Freezing one spin at a time: a lower bound for a 16-site piece of the square lattice in the attractive Hubbard model

The sites, with one orbital each, lie on a square grid:

 1   2
 3   4   5   6   7   8
         9  10  11  12  13
            14  15      16

The 20 nearest-neighbour bonds are 1–2, 3–4–5–6–7–8, 9–10–11–12–13, 14–15, 1–3, 2–4, 5–9, 6–10, 7–11, 8–12, 10–14, 11–15 and 13–16. The Hamiltonian is H = −t Σ hᵢⱼ + U Σ nᵢ↑nᵢ↓, where hᵢⱼ = Σσ (c†ᵢσ cⱼσ + h.c.) hops along a bond. Here t = 1 and U = −4, so energies are in units of t.

We bound E₀, the lowest energy of this finite lattice model with 14 electrons, from below using only 16×16 matrices.

Bounds are rounded outwards (lower ones down, upper ones up), unless marked “about”. Gaps and percentages come from the printed numbers.

The one-electron levels are ±2.8957, ±2.2109, ±1.7938, ±1.3879, ±1.1401, ±0.4297, ±0.3137 and 0 (twice), so 14 free electrons close a shell below a gap of 0.3137. Minimizing the one-body part and the interaction separately gives about −48.34. From above, the best determinant found gives −36.062 and a matrix-product state of bond dimension 200 gives E₀ ≤ −37.808, a correlation energy of 1.746.

Every multiplet has a state with seven electrons of each spin. Write H = H↑ + H↓, where H↑ has the up spins' one-body terms and half of the interaction. The down electrons don't move in H↑ (a Falicov–Kimball model), so its minimum is found by freezing them on seven sites, lowering those by 2, and filling the lowest seven levels. H↓ has the same minimum. There are 11,440 patterns, in 8,437 symmetry classes, and all were bounded in interval arithmetic in 0.5 s. These are the lowest eight and the highest two. A bond is cut if just one of its ends holds a frozen electron.

frozen on | equivalent patterns | bonds cut | moving electrons there | energy ≥
{1, 5, 7, 10, 12, 15, 16} | 1 | 18 | 5.59 | −19.6570
{1, 4, 7, 10, 12, 15, 16} | 1 | 18 | 5.60 | −19.6238
{2, 3, 5, 7, 10, 13, 15} | 1 | 18 | 5.65 | −19.6189
{2, 3, 5, 7, 10, 12, 15} | 1 | 19 | 5.72 | −19.6086
{2, 5, 7, 10, 12, 15, 16} | 2 | 18 | 5.62 | −19.5913
{1, 4, 6, 8, 11, 13, 14} | 1 | 18 | 5.66 | −19.5645
{1, 4, 6, 9, 11, 13, 14} | 1 | 18 | 5.64 | −19.5547
{1, 4, 6, 8, 9, 11, 13} | 1 | 18 | 5.65 | −19.5318
{1, 2, 5, 8, 9, 14, 15} | 2 | 9 | 5.21 | −17.9787
{1, 2, 8, 9, 10, 14, 15} | 2 | 8 | 5.35 | −17.9439

With {1, 5, 7, 10, 12, 15, 16} frozen, the filled levels are −4.058, −3.231, −2.942, −2.716, −2.522, −2.133 and −2.054, and the next is −0.606. Before rounding, the filled levels add up to the table's first energy, so E₀ ≥ 2×(−19.6570) = −39.3140. That closes 86% of the distance from −48.34 to the upper bound and leaves 86% of the correlation energy.

Nothing yet makes the frozen and the moving electrons share one density, as the two spins do at Sᶻ = 0 in any multiplet. Adding Σ wᵢ(nᵢ↑ − nᵢ↓) to H↑ and subtracting it from H↓ leaves H unchanged, and keeps the halves mirror images. A moving electron now pays wᵢ and a frozen one −wᵢ. The table gives mean densities per spin and site for the pattern above, each rounded on its own, and tuned values of w, with w₁ = 0.

equivalent sites | frozen | moving | trial state | w
1 | 1 | 0.71 | 0.56 | 0
2, 3 | 0 | 0.13 | 0.26 | 0.12
4 | 0 | 0.17 | 0.52 | −0.04
5 | 1 | 0.76 | 0.46 | −0.07
6 | 0 | 0.17 | 0.42 | −0.04
7 | 1 | 0.81 | 0.54 | −0.08
8 | 0 | 0.14 | 0.33 | 0.16
9 | 0 | 0.13 | 0.40 | 0.24
10 | 1 | 0.79 | 0.50 | −0.04
11 | 0 | 0.19 | 0.35 | −0.13
12 | 1 | 0.80 | 0.54 | −0.11
13 | 0 | 0.19 | 0.48 | −0.13
14 | 0 | 0.15 | 0.35 | 0.06
15 | 1 | 0.84 | 0.53 | −0.1
16 | 1 | 0.88 | 0.51 | 0.04

lowest patterns now | bonds cut | filled levels' sum ≥ | Σw over the pattern | energy ≥
{2, 3, 5, 8, 10, 13, 15} | 17 | −19.4995 | 0.06 | −19.5595
{1, 4, 6, 8, 9, 11, 13} | 18 | −19.4993 | 0.06 | −19.5593
{1, 4, 6, 8, 11, 13, 14} | 18 | −19.6790 | −0.12 | −19.5590
{1, 5, 7, 10, 12, 15, 16} | 18 | −19.9189 | −0.36 | −19.5589
{2, 5, 7, 10, 12, 15, 16} | 18 | −19.7979 | −0.24 | −19.5579
{1, 4, 6, 9, 11, 13, 14} | 18 | −19.5974 | −0.04 | −19.5574

So E₀ ≥ 2×(−19.5595) = −39.1190, and the gap shrinks by 13%, to 75% of the correlation energy. For other U and electron numbers N the same steps give:

U | N | a lowest pattern at w = 0 | bonds cut | E₀ ≥ | with tuned w | E₀ ≤ (determinant)
0.5 | 14 | {2, 3, 6, 8, 9, 11, 14} | 17 | −19.171 | −18.888 | −18.743
2 | 14 | {2, 3, 6, 8, 9, 11, 14} | 17 | −16.408 | −15.900 | −14.267
4 | 14 | {2, 3, 6, 8, 9, 11, 14} | 17 | −13.849 | −13.339 | −10.311
8 | 14 | {1, 6, 8, 9, 13, 14, 16} | 12 | −11.304 | −10.759 | −6.956
16 | 14 | {1, 2, 3, 13, 14, 15, 16} | 5 | −9.790 | −9.173 | −5.499
−4 | 8 | {4, 7, 10, 12} | 13 | −24.744 | −24.352 | −22.193
−4 | 10 | {1, 5, 7, 10, 12} | 15 | −29.884 | −29.488 | −26.951
−4 | 12 | {1, 5, 7, 10, 13, 15} | 16 | −34.734 | −34.360 | −31.624
−4 | 16 | {1, 4, 6, 8, 9, 11, 13, 14} | 20 | −43.815 | −43.815 | −40.627
−4 | 18 | {2, 3, 4, 6, 8, 9, 11, 13, 14} | 18 | −47.314 | −47.119 | −44.062
−4 | 20 | {2, 3, 4, 6, 8, 9, 11, 12, 14, 16} | 16 | −50.734 | −50.360 | −47.624